Bounds on the lowest ²Σ⁺ and ⁴Σ⁺ levels of three electrons on three charges 5/4 (line with spacings R and 2R, R = 2.5 bohr)

Three electrons move in the continuum around fixed point charges: X(1), X(2) and X(3) lie on a line in that order, with spacings R and 2R, where R = 2.5. In atomic units Ĥ = h₁ + h₂ + h₃ + 1/r₁₂ + 1/r₁₃ + 1/r₂₃, with h = −∇²/2 − (5/4)/r_X(1) − (5/4)/r_X(2) − (5/4)/r_X(3). Energies omit the Coulomb energy among the centres, (25/16)/2.5 + (25/16)/5 + (25/16)/7.5 ≈ 1.146. The point group is C∞v, of whose rotations about the z axis only multiples of 45° are used to sort the states. In each of the sectors ²Σ⁺ (totally symmetric) and ⁴Σ⁺, the levels are E₀ ≤ E₁ ≤ …, with each multiplet counted once. Enclose E₀.

Bounds are rounded outwards (lower ones and ρ down, upper ones up). Percentage gaps come from the printed numbers.

The simplest bound unites the centres. With the hydrogen-like g_A = −∇²/2 − 3.75/r_A, h = (1/3)g_X(1) + (1/3)g_X(2) + (1/3)g_X(3), so dropping the repulsion and filling each g's shells gives at least −15.8203125 for doublets (1s² 2s) and −10.546875 for quartets (1s 2s 2p). The states of h below −0.336 are counted by the eigenvalues above 1 of its Birman–Schwinger kernel. Expanding that in 1518 Sturmians, with a bound on the rest, shows that eigenvalue number 27 is at most 0.994, so there are only 26: 10×σ + 5×π + 2×δ + φ. Gaussian orbitals |i⟩ approximate those, and 4×σ + 3×π more allow for correlation. Bounds on their residuals prove h ≥ Σ eᵢ|i⟩⟨i| − 0.336(1 − P), where P projects on all 36. These are the main ones used below, with their radius about the centre of charge, their mean inverse distance from each kind of centre (which shows where they sit) and their e:

orbital | √⟨r²⟩ | ⟨1/r_X(1)⟩ | ⟨1/r_X(2)⟩ | ⟨1/r_X(3)⟩ | e
1σ | 2.37 | 0.74 | 0.97 | 0.17 | −1.6122
2σ | 2.98 | 0.98 | 0.76 | 0.17 | −1.3138
3σ | 4.25 | 0.15 | 0.22 | 1.23 | −1.2038
1π | 3.29 | 0.38 | 0.43 | 0.17 | −0.8010
4σ | 3.3 | 0.25 | 0.42 | 0.34 | −0.7453
5σ | 4.1 | 0.38 | 0.34 | 0.19 | −0.6302
1δ | 4.8 | 0.23 | 0.26 | 0.16 | −0.5017
1φ | 6.7 | 0.16 | 0.17 | 0.14 | −0.3434

Without repulsion a configuration has its bare energy, the sum of its e. Bazley's projection restores part of the repulsion: by Cauchy–Schwarz, 1/r₁₂ is at least the operator that is (Q r₁₂ Q)⁻¹ on a set Q of orbital pairs and 0 elsewhere. One use of it is to split Ĥ into pairs, as half the sum of hᵢ + hⱼ + 2/rᵢⱼ. Each term is then above −2.484 (³Σ⁺) as a triplet and −2.484 (¹Σ⁺) as a singlet. That gives (3/4)(−2.484 − 2.484) ≥ −3.726 for doublets, which have on average 3/2 pairs of each kind, and (3/2)(−2.484) ≥ −3.726 for quartets, whose three pairs are all triplets. With the three projected repulsions kept together, a state with an electron outside P is only known to lie above the other two electrons' bound plus that electron's −0.336. That is a ceiling on the bounds, at −2.696 − 0.336 = −3.032 for doublets and −2.647 − 0.336 = −2.983 for quartets. With all pairs in Q, the sectors with the lowest bounds are:

sector | lowest configuration | bare | configurations | E₀ ≥
²Σ⁺ | (1σ)² 2σ | −1.6122 − 1.6122 − 1.3138 = −4.5382 | 2038 | −3.561
²Π | (1σ)² 1π | −1.6122 − 1.6122 − 0.8010 = −4.0254 | 2744 | ceiling
²Δ | (1σ)² 1δ | −1.6122 − 1.6122 − 0.5017 = −3.7261 | 1860 | ceiling
²Φ | (1σ)² 1φ | −1.6122 − 1.6122 − 0.3434 = −3.5678 | 1141 | ceiling
²Σ⁻ | 1σ (1π)² | −1.6122 − 0.8010 − 0.8010 = −3.2142 | 1128 | ceiling
⁴Σ⁺ | 1σ 2σ 3σ | −1.6122 − 1.3138 − 1.2038 = −4.1298 | 842 | −3.419
⁴Π | 1σ 2σ 1π | −1.6122 − 1.3138 − 0.8010 = −3.7270 | 1274 | ceiling
⁴Δ | 1σ 2σ 1δ | −1.6122 − 1.3138 − 0.5017 = −3.4277 | 850 | ceiling
⁴Φ | 1σ 2σ 1φ | −1.6122 − 1.3138 − 0.3434 = −3.2694 | 511 | ceiling
⁴Σ⁻ | 1σ (1π)² | −1.6122 − 0.8010 − 0.8010 = −3.2142 | 632 | ceiling

The next bare energies in ²Σ⁺ are (1σ)² 3σ at −4.4282, 1σ (2σ)² at −4.2398 and 1σ 2σ 3σ at −4.1298. The next bare energies in ⁴Σ⁺ are 1σ 2σ 4σ at −3.6713, 1σ 3σ 4σ at −3.5613 and 1σ 2σ 5σ at −3.5562. With Q limited to pairs of the lowest orbitals (24 s in all), the ceiling and the first two levels' bounds are:

orbitals | ²Σ⁺ ceiling | E₀ ≥ | E₁ ≥ | ⁴Σ⁺ ceiling | E₀ ≥ | E₁ ≥
2 | −3.153 | −4.020 | −3.929 | −3.153 | −3.786 | −3.562
3 | −3.062 | −3.596 | −3.471 | −2.986 | −3.451 | −3.395
5 | −3.059 | −3.594 | −3.468 | −2.986 | −3.451 | −3.395
7 | −3.052 | −3.585 | −3.441 | −2.985 | −3.440 | −3.211
12 | −3.050 | −3.581 | −3.436 | −2.984 | −3.435 | −3.151
18 | −3.047 | −3.578 | −3.434 | −2.984 | −3.432 | −3.034
26 | −3.046 | −3.577 | −3.432 | −2.984 | −3.430 | ceiling
31 | −3.042 | −3.571 | −3.426 | −2.984 | −3.425 | ceiling
36 | −3.032 | −3.561 | −3.420 | −2.983 | −3.419 | ceiling

For a normalized ψ of K symmetrized correlated Gaussians, λ = ⟨Ĥ⟩ is an upper bound and r = (Ĥ − λ)ψ is the residual. If λ < ρ ≤ E₁, then (Ĥ − E₀)(Ĥ − ρ) ≥ 0, which gives Temple's E₀ ≥ λ − ‖r‖²/(ρ − λ). Even with half its kinetic energy, h is certified to stay above −2.8. So with T the electrons' kinetic energy and any s > 0, Ĥ + c ≥ (T + s)/2 for c = 8.4 + s/2. Dividing the product by Ĥ + c discounts the residual's short wavelengths, and gives the weighted bound E₀ ≥ λ − μ(ρ + c)/(ρ − λ) for a certified μ ≥ 2⟨r|(T + s)⁻¹|r⟩. Both norms are rounded up far enough to cover the rounding of λ.

²Σ⁺ has ρ = −3.42, s = 2 and c = 9.4:

K | λ | ‖r‖² | μ | Temple's bound | weighted bound | seconds
4 | −3.432 | 2.02 | 0.147 | −171.8 | −76.687 | 0.2
8 | −3.489 | 1.61 | 0.0719 | −26.9 | −9.721 | 0.5
16 | −3.516 | 1.13 | 0.0269 | −15.3 | −5.192 | 1.0
32 | −3.528 | 0.656 | 0.00879 | −9.61 | −4.015 | 2.5
64 | −3.531 | 0.371 | 0.00205 | −6.88 | −3.642 | 8.4
128 | −3.5321 | 0.195 | 0.000431 | −5.28 | −3.5551 | 30
256 | −3.53229 | 0.0927 | 8.43×10⁻⁵ | −4.358 | −3.53678 | 110

In the last row ρ − λ = 0.11229, so the weighted bound subtracts 8.43×10⁻⁵·5.98/0.11229 ≤ 0.00449.

⁴Σ⁺ has ρ = −2.983, s = 2 and c = 9.4:

K | λ | ‖r‖² | μ | Temple's bound | weighted bound | seconds
4 | −3.315 | 2.16 | 0.125 | −9.83 | −5.732 | 0.2
8 | −3.363 | 1.54 | 0.0491 | −7.42 | −4.193 | 0.4
16 | −3.385 | 1.06 | 0.0198 | −6.03 | −3.702 | 0.9
32 | −3.3941 | 0.665 | 0.00550 | −5.02 | −3.4800 | 2.7
64 | −3.3962 | 0.333 | 0.00129 | −4.203 | −3.4163 | 8.5
128 | −3.39673 | 0.163 | 0.000247 | −3.791 | −3.40057 | 30
256 | −3.396822 | 0.0820 | 4.36×10⁻⁵ | −3.595 | −3.397499 | 120

In the last row ρ − λ = 0.413822, so the weighted bound subtracts 4.36×10⁻⁵·6.417/0.413822 ≤ 0.000677.

Here are the lower bounds together. In brackets is each one's gap to the best upper bound, relative to the ionization energy (the ion's ground energy, from a separate trial function, less this level's upper bound: −2.672 + 3.532 = 0.860 for ²Σ⁺) and the mean electron repulsion (0.698 for ⁴Σ⁺).

method | ²Σ⁺ | ⁴Σ⁺
united centres | −15.821 (1429%) | −10.547 (1024%)
bare | −4.5382 (117%) | −4.1298 (105%)
pairs | −3.726 (23%) | −3.726 (47%)
Bazley, 36 orbitals | −3.561 (3.3%) | −3.419 (3.2%)
Temple | −4.358 (96%) | −3.595 (28%)
weighted | −3.53678 (0.52%) | −3.397499 (0.097%)
E₀ ∈ | [−3.53678, −3.53229] | [−3.397499, −3.396822]

⁴Σ⁺ − ²Σ⁺ is in [0.134791, 0.139958], and the first row whose bound on ⁴Σ⁺ proves that order is "Bazley, 36 orbitals". Adding at most 1.146 for the centres puts ²Σ⁺ below −2.386, at least 0.042 below separated centres with one 1s electron on a charge 5/4, one 1s electron on another charge 5/4 and one 1s electron on another charge 5/4 (−25/32 − 25/32 − 25/32 = −2.34375), which is not the only way to break up. Adding at least 1.145 for the centres puts ⁴Σ⁺ above −2.253, at least 0.090 above separated centres with one 1s electron on a charge 5/4, one 1s electron on another charge 5/4 and one 1s electron on another charge 5/4. The lowest doublet is ²Σ⁺, as the same methods give at least −3.032 in every other sector. The lowest quartet is ⁴Σ⁺, as the same methods give at least −2.983 in every other sector. The last trial functions have these means, which are not bounds (Σ runs over the electrons or their pairs, and equivalent centres are averaged):

state | kinetic energy | r₁₂ | Σ1/rᵢⱼ | Σ1/r_X(1) | Σ1/r_X(2) | Σ1/r_X(3)
²Σ⁺ | 2.148 | 5.16 | 0.790 | 1.752 | 1.844 | 1.580
⁴Σ⁺ | 2.502 | 5.31 | 0.698 | 1.811 | 1.879 | 1.587